The hyperfine ground state of a colour centre with 26 nuclei

A spin 3/2, S₁, has H = Σ A S₁·I (model values, MHz) with 1 × ¹⁴N (I = 1, A = 50), 6 × ¹³C (I = 1/2, A = 20), 1 × ¹³C (I = 1/2, A = 12), 6 × ¹³C (I = 1/2, A = 10), 6 × ¹³C (I = 1/2, A = 3) and 6 × ¹³C (I = 1/2, A = −2). Bound the lowest energy E₀.

Bounds are rounded outwards (lower ones down, upper ones up), term by term in the sums for δ. Errors come from the printed bounds.

E₀ is at least the sum of the minima of H's parts, and for spins a ≤ b a dot product lies between −a(b+1) and ab. Nucleus by nucleus, E₀ ≥ −50×1×(3/2 + 1) − 6×20×(1/2)×(3/2 + 1) − 12×(1/2)×(3/2 + 1) − 6×10×(1/2)×(3/2 + 1) − 6×3×(1/2)×(3/2 + 1) − 6×2×(3/2)×(1/2) = −396.5.

Call the groups' total spins S₂ to S₇. A star of bonds has no sign problem, so by Perron–Frobenius the ground state has each at its largest size, K = 1 for S₂, 6×1/2 = 3 for S₃, 1/2 for S₄, 6×1/2 = 3 for S₅, 6×1/2 = 3 for S₆ and 6×1/2 = 3 for S₇. Lieb–Mattis gives its total spin, S = |1 + 3 + 1/2 + 3 + 3 − 3 − 3/2| = 6. The collinear state gives E₀ ≤ −(3/2)×(50×1 + 20×3 + 12×1/2 + 10×3 + 3×3 + 2×3) = −241.5, and group by group E₀ ≥ −50×1×(3/2 + 1) − 20×(3/2)×(3 + 1) − 12×(1/2)×(3/2 + 1) − 10×(3/2)×(3 + 1) − 3×(3/2)×(3 + 1) − 2×(3/2)×3 = −347.

Slice the couplings into nested layers, each with one coupling to a sum of spins S(…):
  30 S₁·S₂ ≥ −30×1×(3/2 + 1) = −75
  8 S₁·S(2,3) ≥ −8×(3/2)×(4 + 1) = −60
  2 S₁·S(2,3,4) ≥ −2×(3/2)×(9/2 + 1) = −16.5
  7 S₁·S(2,3,4,5) ≥ −7×(3/2)×(15/2 + 1) = −89.25
  3 S₁·S(2…6) ≥ −3×(3/2)×(21/2 + 1) = −51.75
  −2 S₁·S₇ ≥ −2×(3/2)×3 = −9
So E₀ ≥ −301.5.

The negative couplings give at least −9, and the positive ones can be treated better. Split S₁ into 3 spins 1/2, and minimize each alone. For spin 1/2 and A > 0 the ground state has every group up and the central spin down, mixed with single flip-flops. Its energy is −ΣAK/2 − δ, where the secular equation reads δ = Σ A²K/(2ΣAK + 2δ − A). Here 2ΣAK = 310 and A²K = 50²×1 = 2500, 20²×3 = 1200, 12²×1/2 = 72, 10²×3 = 300, 3²×3 = 27. The right side falls with δ, so upper and lower bounds alternate, starting from half the largest A:
  δ ≤ 25 gives δ ≥ 2500/310 + 1200/340 + 72/348 + 300/350 + 27/357 ≥ 8.06 + 3.52 + 0.2 + 0.85 + 0.07 = 12.7
  δ ≥ 12.7 gives δ ≤ 2500/285.4 + 1200/315.4 + 72/323.4 + 300/325.4 + 27/332.4 ≤ 8.76 + 3.81 + 0.23 + 0.93 + 0.09 = 13.82
  δ ≤ 13.82 gives δ ≥ 2500/287.64 + 1200/317.64 + 72/325.64 + 300/327.64 + 27/334.64 ≥ 8.691 + 3.777 + 0.221 + 0.915 + 0.08 = 13.684
  δ ≥ 13.684 gives δ ≤ 2500/287.368 + 1200/317.368 + 72/325.368 + 300/327.368 + 27/334.368 ≤ 8.7 + 3.782 + 0.222 + 0.917 + 0.081 = 13.702
So E₀ ≥ −9 − 3×(310/4 + 13.702) = −282.606.

From above, couple spins of sizes a and b to c (a ⊗ b → c), step by step. In a coupled state Sᵢ acts as gᵢS(X) (projection theorem), with g = 1 at first. Joining X to Y adds the energy G times the product S(X)·S(Y), where G = Σ A gᵢgⱼ over the bonds between them:
  Align S(2,3,4,5) to 15/2: g = 1/15 for spin 1/2, 2/15 for spin 1 and 2/5 for spin 3.
  S₁ with S(2,3,4,5), 3/2 ⊗ 15/2 → 6: product (42 − 3.75 − 63.75)/2 = −12.75, G = 50×(2/15) + 20×(2/5) + 12×(1/15) + 10×(2/5) = 292/15, energy −248.2; g scales by (3.75 − 12.75)/42 = −3/14 and 17/14.
  S(1…5) with S₆, 6 ⊗ 3 → 9: product (90 − 42 − 12)/2 = 18, G = 3×(−3/14) = −9/14, energy −81/7; g scales by (42 + 18)/90 = 2/3 and 1/3.
  S(1…6) with S₇, 9 ⊗ 3 → 6: product (42 − 90 − 12)/2 = −30, G = −2×(−1/7) = 2/7, energy −60/7.
So E₀ ≤ −248.2 − 81/7 − 60/7 = −9392/35, with S = 6.

Diagonalizing 2116 states certifies −278.57 ≤ E₀ ≤ −278.56 MHz. Measured from the upper end, and relative to the 37.06 that it gains below the collinear state, the errors are 318% for nuclei, 185% for groups, 62% for layers, 11% for δ and 28% for the coupled state. At total Sᶻ = 6, ⟨Sᶻ⟩ ≈ −1.185 for S₁, 0.821 for S₂, 2.741 for S₃, 0.467 for S₄, 2.817 for S₅, 2.900 for S₆ and −2.562 for S₇, which add up to it apart from rounding.